A one-dimensional cluster A₃BC with contact forces

The real line holds three bosons A of mass 2, one particle B of mass 5 and one particle C of mass 5. H = Σpᵢ²/2mᵢ + Σgᵢⱼδ(xᵢ − xⱼ) over ten pairs (ħ = 1), where g(AA) = −3, g(AB) = −1, g(AC) = 0 and g(BC) = −1. Is A₃BC stable, and where is the bottom E of its spectrum?

Decimal bounds, including those on the margin of stability, are rounded outwards (lower ones down, upper ones up). Percentages come from the printed bounds.

A pair of reduced mass μ has the cusp exp(−κ|x|), with κ = −μg: κ(AA) = 3 × 1 = 3, κ(AB) = 1 × 10/7 = 10/7, κ(AC) = 0 × 10/7 = 0 and κ(BC) = 1 × 5/2 = 5/2. So A₂ is bound at −½ × 3 × 3 = −9/2, AB is bound at −½ × 10/7 × 1 = −5/7 and BC is bound at −½ × 5/2 × 1 = −5/4.

Hall–Post: the internal kinetic energy is the sum of the pairs' relative ones with weights (mᵢ + mⱼ)/16, and each weight divides that pair's energy. That gives E ≥ −3 × (9/2)/(1/4) − 3 × (5/7)/(7/16) − (5/4)/(5/8) = −2984/49 ≥ −60.8980.

Barta: E is at least the least Hψ/ψ of any positive ψ. The product ψ of the ten cusps cancels every δ, and decays in each gap at the rate a = Σκ of the pairs spanning it. With vᵢ = −∂ᵢ ln ψ/mᵢ, the ten orderings up to reflection have
ordering | a | v | Hψ/ψ = −Σ½mv² | probability, rounded to sum to 1
AAABC | 52/7, 62/7, 30/7, 5/2 | −26/7, −5/7, 16/7, 5/14, 1/2 | −4013/196 | 0.3171
AAACB | 52/7, 62/7, 30/7, 95/14 | −26/7, −5/7, 16/7, −1/2, 19/14 | −4853/196 | 0.1168
AABAC | 52/7, 62/7, 139/14, 5/2 | −26/7, −5/7, −3/14, 26/7, 1/2 | −5653/196 | 0.1369
AABCA | 52/7, 62/7, 139/14, 52/7 | −26/7, −5/7, −3/14, 1/2, 26/7 | −5653/196 | 0.0461
AACAB | 52/7, 62/7, 159/14, 95/14 | −26/7, −5/7, −1/2, 16/7, 19/14 | −4853/196 | 0.0441
AACBA | 52/7, 62/7, 159/14, 52/7 | −26/7, −5/7, −1/2, 11/14, 26/7 | −5933/196 | 0.0403
ABAAC | 52/7, 159/14, 139/14, 5/2 | −26/7, −11/14, 5/7, 26/7, 1/2 | −5933/196 | 0.1067
ABACA | 52/7, 159/14, 139/14, 52/7 | −26/7, −11/14, 5/7, 1/2, 26/7 | −5933/196 | 0.0359
ACAAB | 52/7, 139/14, 159/14, 95/14 | −26/7, −1/2, −5/7, 16/7, 19/14 | −4853/196 | 0.0393
BAAAC | 95/14, 159/14, 139/14, 5/2 | −19/14, −16/7, 5/7, 26/7, 1/2 | −4853/196 | 0.1168
The least value, in AACBA, ABAAC and ABACA, proves E ≥ −5933/196 ≥ −30.2705. The probabilities go as 1/Πa, and averaging with their unrounded values gives E ≤ −28879/1148 ≤ −25.1559.

The v need not be a gradient. Squaring ∂ᵢ + mᵢvᵢ proves E ≥ −max Σ½mv² whenever the separation speeds of two neighbours, before and after their exchange, add up to at least −2g: 6 for AA, 2 for AB, 0 for AC and 2 for BC. The optimum rounds to this, with v reversed and negated in mirror images.
ordering | v | Σ½mv²
AAABC | −4.27, −1.27, 1.73, 0.66, 0.87 | 25.81995
AAACB | −3.89, −0.89, 2.11, −0.36, 1.43 | 25.81255
AABAC | −3.82, −0.82, 0.06, 3.13, 0.53 | 25.77295
AABCA | −3.7, −0.7, −0.16, 0.64, 3.24 | 25.7656
AACAB | −3.83, −0.83, −0.46, 2.01, 1.53 | 25.77915
AACBA | −3.59, −0.59, −0.42, 0.78, 3.26 | 25.8258
ABAAC | −3.45, −0.68, 0.44, 3.44, 0.52 | 25.7617
ABACA | −3.38, −0.79, 0.67, 0.5, 3.42 | 25.75495
ACAAB | −3.76, −0.52, −0.89, 2.11, 1.52 | 25.8338
BAAAC | −1.46, −2.23, 0.77, 3.77, 0.53 | 25.80995
In AAABC, for instance, AA has 2 × 3 = 6, AB has −1.07 + 3.07 = 2 with AABAC and BC has 0.21 + 1.79 = 2 with AAACB. Hence E ≥ −25.8338.

For an upper bound, let the rate in a gap depend freely on the two groups that it separates: a = 7.6 for A–A₂BC, 7.2 for B–A₃C, 3.2 for C–A₃B, 9.6 for A₂–ABC, 11.4 for AB–A₂C, 10 for AC–A₂B and 6 for BC–A₃.
ordering | probability, rounded to sum to 1 | v | Σ½mv² | contacts Σga
AAABC | 0.2365 | −3.8, −1, 1.8, 0.56, 0.64 | 20.49 | −22.8 − 28.8 − 6 − 3.2 = −60.8
AAACB | 0.1051 | −3.8, −1, 1.8, −0.24, 1.44 | 24.01 | −22.8 − 28.8 − 7.2 = −58.8
AABAC | 0.1419 | −3.8, −1, −0.08, 3.4, 0.64 | 28.04 | −22.8 − 9.6 − 10 = −42.4
AABCA | 0.0598 | −3.8, −1, −0.08, 0.48, 3.8 | 30.47 | −22.8 − 9.6 − 10 = −42.4
AACAB | 0.0553 | −3.8, −1, −0.36, 2.1, 1.44 | 25.36 | −22.8 − 7.2 = −30
AACBA | 0.0524 | −3.8, −1, −0.36, 0.76, 3.8 | 31.65 | −22.8 − 11.4 − 7.6 = −41.8
ABAAC | 0.1195 | −3.8, −0.76, 0.7, 3.4, 0.64 | 28.96 | −7.6 − 11.4 − 30 = −49
ABACA | 0.0503 | −3.8, −0.76, 0.7, 0.48, 3.8 | 31.39 | −7.6 − 11.4 = −19
ACAAB | 0.0531 | −3.8, −0.48, −0.7, 2.1, 1.44 | 25.10 | −34.2 − 7.2 = −41.4
BAAAC | 0.1261 | −1.44, −2.1, 0.7, 3.4, 0.64 | 22.67 | −7.2 − 34.2 − 30 = −71.4
The unrounded entries give E ≤ −25.5129, and sums of 3, 8 and 24 such functions, with identical particles told apart and then symmetrized, give −25.5559, −25.6158 and −25.6410 (2.9 s).

Against E ≤ −25.6410, relative gaps are 138% for Hall–Post, 18% for Barta and 0.60% for the unrounded v, whose bound is −25.7942 (20 ms). Uncertified, the optimum's multipliers (and the trial state) give probability 0.184 (0.215) to AAABC, 0.156 (0.144) to AABAC and 0.133 (0.132) to BAAAC, the trial state's three likeliest orderings, while ⟨δ⟩ is 4.28 (4.26) for AA, 3.42 (3.39) for AB, 1.80 (1.89) for AC and 2.84 (2.76) for BC.

The same bound on the fragments gives thresholds of at least −24.2933 for C + A₃B, −77/4 for BC + A₃, at least −18.0001 for B + A₃C, at least −8.7189 for A + A₂BC, at least −7.3050 for AC + A₂B, at least −6.5347 for A₂ + ABC and at least −5.2144 for AB + A₂C. So A₃BC is stable, by at least 1.3477, or about 5.3% of |E|.